The order of 2 forms of CCl₂, by two-sided energy bounds

A. Dichlorocarbene, CCl₂, lies in the yz plane, with z pointing from C along the bisector of its two equal bonds. It has C–Cl = 1.74 Å and ∠ClCCl = 109°. Its state is the lowest ¹A₁ in C₂v, from 5b₂² 7a₁² 6b₂² 8a₁² 2b₁² 2a₂² 7b₂² 9a₁².
B. Dichlorocarbene, CCl₂, lies in the yz plane, with z pointing from C along the bisector of its two equal bonds. It has C–Cl = 1.69 Å and ∠ClCCl = 128°. Its state is the lowest ³B₁ in C₂v, from 5b₂² 7a₁² 6b₂² 2b₁² 8a₁² 2a₂² 7b₂² 9a₁¹ 3b₁¹.

At each geometry Ĥ is the Coulomb Hamiltonian of 16 electrons (24 more are frozen) in 11 orbitals: the highest occupied orbitals of restricted Hartree–Fock in cc-pVTZ, and the virtual combinations that complete the STO-3G space by largest overlap. Its rounded integrals define a finite-basis problem, not the continuum one. Bound the energy differences, in mEh, from k Lanczos steps on each Hartree–Fock (HF) determinant. Bounds are rounded outwards. Widths are taken from the printed bounds; other table entries, intermediate steps and diagnostics use unrounded values.

As exceptions, Ritz differences, bounds on differences and percentages based on them come from bounds that are already rounded.

Count each spectrum from its own HF energy (−956.806 Eh for A), so that the first Lanczos element is a₁ = 0. Later diagonal elements are a_k, and off-diagonal ones b_k. β is the second level rounded down, proved by an untimed Cholesky factorization of the whole matrix with its lowest state lifted. Percentages are the largest uncertified weights of excitations.
form | HF energy | states | second level | β | largest part of b₁² | b₁ | a₂ | b₂
A | 0 | 2351 | 57% 2b₁ → 3b₁ | 243 | 12% 6b₂ 2b₁ → 3b₁ 8b₂ | 290.28 | 1479.16 | 718.47
B | −0.73446 | 3288 | 67% 8a₁ → 9a₁ | 241 | 17% 7a₁ 6b₂ → 10a₁ 8b₂ | 249.92 | 1610.19 | 628.67

The lowest Ritz value U is an upper bound, and Temple's U − σ²/(β − U) a lower one. Lehmann's, the best from the same moments, is the lowest level after adding the diagonal element that makes β an eigenvalue. Take k = 2. For A, U = 1479.16/2 − √(1479.16²/4 + 290.28²) ≈ −54.93, with the residual σ = 718.47×54.93/√(290.28² + 54.93²) = 133.59, so Temple gives −54.93 − 133.59²/297.93 ≈ −114.9. Lehmann's extra element is 243 + 718.47²/(1479.16 − 243 + 290.28²/243) = 569.1, which gives −103.4. For B, U = 1610.19/2 − √(1610.19²/4 + 249.92²) ≈ −37.90, with the residual σ = 628.67×37.90/√(249.92² + 37.90²) = 94.26, so Temple gives −37.90 − 94.26²/278.90 ≈ −69.8. Lehmann's extra element is 241 + 628.67²/(1610.19 − 241 + 249.92²/241) = 483.7, which gives −65.4.

To enclose the difference between B and A (uncertified, 23.45), start from that of the HF energies, add a bound on the first one's correlation energy, and subtract the opposite bound on the second's. The correlation energies shown use Lehmann's bound:
k | ms | correlation, A | correlation, B | Ritz difference (no bound) | Temple | Lehmann | width/difference
1 | 18 | [−346.8, 0] | [−259.2, 0] | −0.7 | [−260.0, 346.1] | [−260.0, 346.1] | 26
2 | 35 | [−103.4, −54.9] | [−65.4, −37.8] | 16.4 | [−15.7, 76.4] | [−11.3, 64.9] | 3.2
3 | 54 | [−76.6, −62.6] | [−48.8, −41.8] | 20.07 | [10.0, 41.4] | [13.0, 34.1] | 0.90
4 | 71 | [−71.0, −65.4] | [−45.6, −43.0] | 21.67 | [17.0, 32.8] | [19.0, 27.3] | 0.35
6 | 110 | [−68.6, −67.2] | [−44.21, −43.75] | 22.72 | [21.67, 26.52] | [22.25, 24.12] | 0.080
8 | 150 | [−68.24, −67.95] | [−44.02, −43.91] | 23.31 | [23.00, 24.66] | [23.19, 23.60] | 0.017
10 | 180 | [−68.189, −68.137] | [−43.990, −43.967] | 23.44 | [23.360, 23.655] | [23.412, 23.488] | 0.0032
12 | 220 | [−68.174, −68.164] | [−43.984, −43.979] | 23.45 | [23.434, 23.479] | [23.445, 23.461] | 0.00068

Against the uncertified −68.17 and −43.98, the printed upper bounds at k = 4 are off by 2.77 and 0.98, which cancel to 1.79 in their difference. In the enclosure they add, along with Lehmann's 2.83 and 1.62, to 8.2 before its own rounding. The first row to prove that B lies above A is k = 3. Hartree–Fock has them the other way round, by 0.7.

form | largest weights (uncertified) | correlation, k = 12 | above A | kJ/mol | CCSD(T), kJ/mol
A | 93% RHF | [−68.174, −68.164] | 0 | 0 | 0
B | 96% ROHF | [−43.984, −43.979] | [23.445, 23.461] | [61.55, 61.60] | 82.8

No other symmetry of the same spin in this space falls below these bounds. The last column, uncertified, correlates the valence electrons in all of cc-pVTZ. It puts B 34% above the middle of its interval, an effect of the small space that the bounds do not cover.